Weighted Anderson clusters for a spin-(3/2, ½, ½, 2) Heisenberg branched chain with four sites and one pendant spin per cell

Each cell n ∈ ℤ has spins aₙ, bₙ, cₙ and dₙ of lengths 3/2, ½, ½ and 2 (ħ = 1), and

H = Σₙ [aₙ·bₙ + aₙ·cₙ + cₙ·aₙ₊₁ + bₙ·dₙ].

Bound the ground-state energy per cell, e, by sharing each coupling among its copies in a finite cluster, equally and then optimally.

Gaps and percentage ranges come from the printed, rounded bounds, and the ranges are rounded outwards (lower ends down, upper ends up).

If the translates of K add up to H, then e is at least K's lowest level. All bounds are verified and rounded outwards. On the consecutive sites a₁, b₁, c₁, d₁, a₂, b₂ (written a₁…b₂), equal shares give

K = (1/2) (a₁·b₁ + a₂·b₂) + a₁·c₁ + c₁·a₂ + b₁·d₁.

The lowest sectors of K begin at −3.803 for total spin ½ (15 multiplets), −3.968 for 3/2 (25), −4.170 for 5/2 (26) and −4.376 for 7/2 (20). So e ≥ −4.376.

The lowest multiplet has ⟨a₁·b₁⟩ = −0.74 and ⟨a₂·b₂⟩ = −1.22. To first order, moving part of a positive coupling to a copy with a higher mean raises the level. Optimizing and rounding gives

K = a₁·b₁ + a₁·c₁ + c₁·a₂ + b₁·d₁.

The lowest sectors of K begin at −3.701 for total spin 3/2, −3.973 for 5/2, −4.220 for 7/2 and −4.220 for 9/2. So e ≥ −4.220. These shares leave b₂ out altogether.

Matrix-product states of bond dimension χ give e ≤ −3.833 (χ = 2), −4.149 (χ = 4) and −4.153 (χ = 8 to 48). For 9 of the 16 clusters tried, picked by their results, the table has the lower bound with equal shares, that level's total spin, and the bound with optimized shares. A gap is the distance to −4.153 as a fraction of |e| ≈ 4.153.

cluster | spins | states | equal shares | total spin | gap | optimized | gap | time
a₁…a₂ | 5 | 320 | −4.220 | 4 | 1.6% | −4.220 | 1.6% | 0.01 s
b₁…c₂ | 6 | 320 | −5.25 | 3/2 | 26% | −5.25 | 26% | 0.01 s
a₁…b₂ | 6 | 640 | −4.376 | 7/2 | 5.4% | −4.220 | 1.6% | 0.03 s
c₁…d₂ | 6 | 800 | −4.590 | degenerate | 11% | −4.590 | 11% | 0.01 s
d₁…a₃ | 6 | 1600 | −4.220 | degenerate | 1.6% | −4.220 | 1.6% | 0.01 s
c₁…a₃ | 7 | 3200 | −4.287 | degenerate | 3.2% | −4.213 | 1.4% | 0.07 s
a₁…d₂ | 8 | 6400 | −4.311 | 5 | 3.8% | −4.203 | 1.2% | 0.2 s
a₁…a₃ | 9 | 25600 | −4.188 | 13/2 | 0.84% | −4.179 | 0.63% | 1 s
b₁…c₃ | 10 | 25600 | −4.609 | degenerate | 11% | −4.211 | 1.4% | 2 s

So −4.179 ≤ e ≤ −4.153. The lower bound comes from the row a₁…a₃, whose shares are listed below. The cluster b₁…c₂, which cuts a₁·b₁, a₁·c₁ on the left and c₂·a₃, b₂·d₂ on the right, leaves an optimized gap of 1.097, which is 16 times the 0.067 of a₁…b₂, which cuts c₀·a₁ on the left and a₂·c₂, b₂·d₂ on the right.

On a₁…a₃, the rounded shares below, listed from left to right, prove e ≥ −4.179. At the optimum, some state of the lowest level gives all copies of a term one mean. The means are uncertified.

term | copies' means at equal shares | new shares | common mean at the optimum | trial state
aₙ·bₙ | −0.93, −0.90 | 0.09, 0.91 | −0.912 | −0.900
aₙ·cₙ | −1.00, −0.94 | 0.5, 0.5 | −0.977 | −0.970
cₙ·aₙ₊₁ | −0.95, −1.03 | 0.61, 0.39 | −0.984 | −0.970
bₙ·dₙ | −1.30, −1.31 | 0.08, 0.92 | −1.306 | −1.314

The classical energy is −3.25, so fluctuations deepen it by 27.7 to 28.6%. Linear spin-wave theory gives −4.1318, above [−4.179, −4.153].

With coupling J on bₙ·dₙ, the cluster a₁…b₂ has these rounded best shares. The upper bounds use χ ≤ 16.

J | equal-share bound | shares of aₙ·bₙ | e ≥ | e ≤
0.25 | −3.382 | 5/6, 1/6 | −3.358 | −3.287
0.5 | −3.685 | 1, 0 | −3.617 | −3.539
1.5 | −5.102 | 1, 0 | −4.894 | −4.833
2 | −5.838 | 1, 0 | −5.599 | −5.541